Kambe's coupling scheme for a Heisenberg magnet on a graph of seven sites and 13 bonds

Site i has spin sᵢ and spin vector Sᵢ (ħ = 1). Find the lowest eigenvalue E₀, and the fields h at which the magnetization jumps when −hΣᵢ Sᵢᶻ is added, for
  (a) H = −S₁·S₂ + 3S₁·S₆ + 3S₁·S₇ + 3S₂·S₆ + 3S₂·S₇ + S₃·S₄ + 3S₃·S₆ + 3S₃·S₇ + 3S₄·S₆ + 3S₄·S₇ + 3S₅·S₆ + 3S₅·S₇ + S₆·S₇, with all spins 1
  (b) H = −S₁·S₂ + S₁·S₆ + S₁·S₇ + S₂·S₆ + S₂·S₇ − 2S₃·S₄ + S₃·S₆ + S₃·S₇ + S₄·S₆ + S₄·S₇ + S₅·S₆ + S₅·S₇ + S₆·S₇, with spin 1 on sites 1, 2, 3, 4, 6 and 7; 1/2 on site 5
  (c) H = −2S₁·S₂ + 2S₁·S₆ + 2S₁·S₇ + 2S₂·S₆ + 2S₂·S₇ + 2S₃·S₄ + 2S₃·S₆ + 2S₃·S₇ + 2S₄·S₆ + 2S₄·S₇ + 2S₅·S₆ + 2S₅·S₇ + 5S₆·S₇, with all spins 1

(a) Let A = S₁ + S₂, B = S₃ + S₄, C = B + S₅, D = A + C, F = S₆ + S₇, S = D + F. Then
  H = −S₁·S₂ + S₃·S₄ + S₆·S₇ + 3D·F = −(1/2)A² + (1/2)B² − (3/2)D² − F² + (3/2)S² − 2.
These squares commute, a group of spin p has the square p(p + 1), and only the triangle rule ties their spins. For each spin of each group, keep the least sum of the terms within it, with the spins of its two parts that reach it:
  For A, spin 0 gives 0; 1 gives −1; 2 gives −3
  For B, spin 0 gives 0; 1 gives 1; 2 gives 3
  For C, spin 0 from (1, 1) gives 1; 1 from (0, 1) gives 0; 2 from (1, 1) gives 1; 3 from (2, 1) gives 3
  For D, spin 0 from (2, 2) gives −3 + 1 = −2; 1 from (2, 1) gives −3 − 3 = −6; 2 from (2, 1) gives −3 − 9 = −12; 3 from (2, 1) gives −3 − 18 = −21; 4 from (2, 2) gives −3 + 1 − 30 = −32; 5 from (2, 3) gives −3 + 3 − 45 = −45
  For F, spin 0 gives 0; 1 gives −2; 2 gives −6
  For S, spin 0 from (2, 2) gives −12 − 6 = −18; 1 from (3, 2) gives −21 − 6 + 3 = −24; 2 from (4, 2) gives −32 − 6 + 9 = −29; 3 from (5, 2) gives −45 − 6 + 18 = −33; 4 from (5, 2) gives −45 − 6 + 30 = −21; 5 from (5, 2) gives −45 − 6 + 45 = −6; 6 from (5, 2) gives −45 − 6 + 63 = 12; 7 from (5, 2) gives −45 − 6 + 84 = 33

So E₀ = −33 − 2 = −35, at total spin 3. Minimizing each square separately would give −56, 60% too low. The slopes of the lower convex hull of the last line are the fields: the magnetization jumps to 4 at h = 12, to 5 at h = 15, to 6 at h = 18 and to 7 at h = 21.

(b) With the same groups,
  H = −S₁·S₂ − 2S₃·S₄ + S₆·S₇ + D·F = −(1/2)A² − B² − (1/2)D² + (1/2)S² + 4.
The least partial sums are
  For A, spin 0 gives 0; 1 gives −1; 2 gives −3
  For B, spin 0 gives 0; 1 gives −2; 2 gives −6
  For C, spin 1/2 from (1, 1/2) gives −2; 3/2 from (2, 1/2) gives −6; 5/2 from (2, 1/2) gives −6
  For D, spin 1/2 from (2, 3/2) gives −3 − 6 − 3/8 = −75/8; 3/2 from (2, 3/2) gives −3 − 6 − 15/8 = −87/8; 5/2 from (2, 3/2) gives −3 − 6 − 35/8 = −107/8; 7/2 from (2, 3/2) gives −3 − 6 − 63/8 = −135/8; 9/2 from (2, 5/2) gives −3 − 6 − 99/8 = −171/8
  For F, spin 0 gives 0; 1 gives 0; 2 gives 0
  For S, spin 1/2 from (5/2, 2) gives −107/8 + 3/8 = −13; 3/2 from (7/2, 2) gives −135/8 + 15/8 = −15; 5/2 from (9/2, 2) gives −171/8 + 35/8 = −17; 7/2 from (9/2, 1) gives −171/8 + 63/8 = −27/2; 9/2 from (9/2, 0) gives −171/8 + 99/8 = −9; 11/2 from (9/2, 1) gives −171/8 + 143/8 = −7/2; 13/2 from (9/2, 2) gives −171/8 + 195/8 = 3

So E₀ = −17 + 4 = −13, at total spin 5/2. Minimizing each square separately would give −17, 31% too low. The magnetization jumps to 7/2 at h = 7/2, to 9/2 at h = 9/2, to 11/2 at h = 11/2 and to 13/2 at h = 13/2.

(c) With the same groups,
  H = −2S₁·S₂ + 2S₃·S₄ + 5S₆·S₇ + 2D·F = −A² + B² − D² + (3/2)F² + S² − 10.
The least partial sums are
  For A, spin 0 gives 0; 1 gives −2; 2 gives −6
  For B, spin 0 gives 0; 1 gives 2; 2 gives 6
  For C, spin 0 from (1, 1) gives 2; 1 from (0, 1) gives 0; 2 from (1, 1) gives 2; 3 from (2, 1) gives 6
  For D, spin 0 from (2, 2) gives −6 + 2 = −4; 1 from (2, 1) gives −6 − 2 = −8; 2 from (2, 1) gives −6 − 6 = −12; 3 from (2, 1) gives −6 − 12 = −18; 4 from (2, 2) gives −6 + 2 − 20 = −24; 5 from (2, 3) gives −6 + 6 − 30 = −30
  For F, spin 0 gives 0; 1 gives 3; 2 gives 9
  For S, spin 0 from (1, 1) gives −8 + 3 = −5; 1 from (2, 1) gives −12 + 3 + 2 = −7; 2 from (3, 1) gives −18 + 3 + 6 = −9; 3 from (4, 1) gives −24 + 3 + 12 = −9; 4 from (5, 1) gives −30 + 3 + 20 = −7; 5 from (5, 0) gives −30 + 30 = 0; 6 from (5, 1) gives −30 + 3 + 42 = 15; 7 from (5, 2) gives −30 + 9 + 56 = 35

So E₀ = −9 − 10 = −19, at total spin 2 or 3. Minimizing each square separately would give −46, 142% too low. The magnetization jumps to 4 at h = 2, to 5 at h = 7, to 6 at h = 15 and to 7 at h = 20.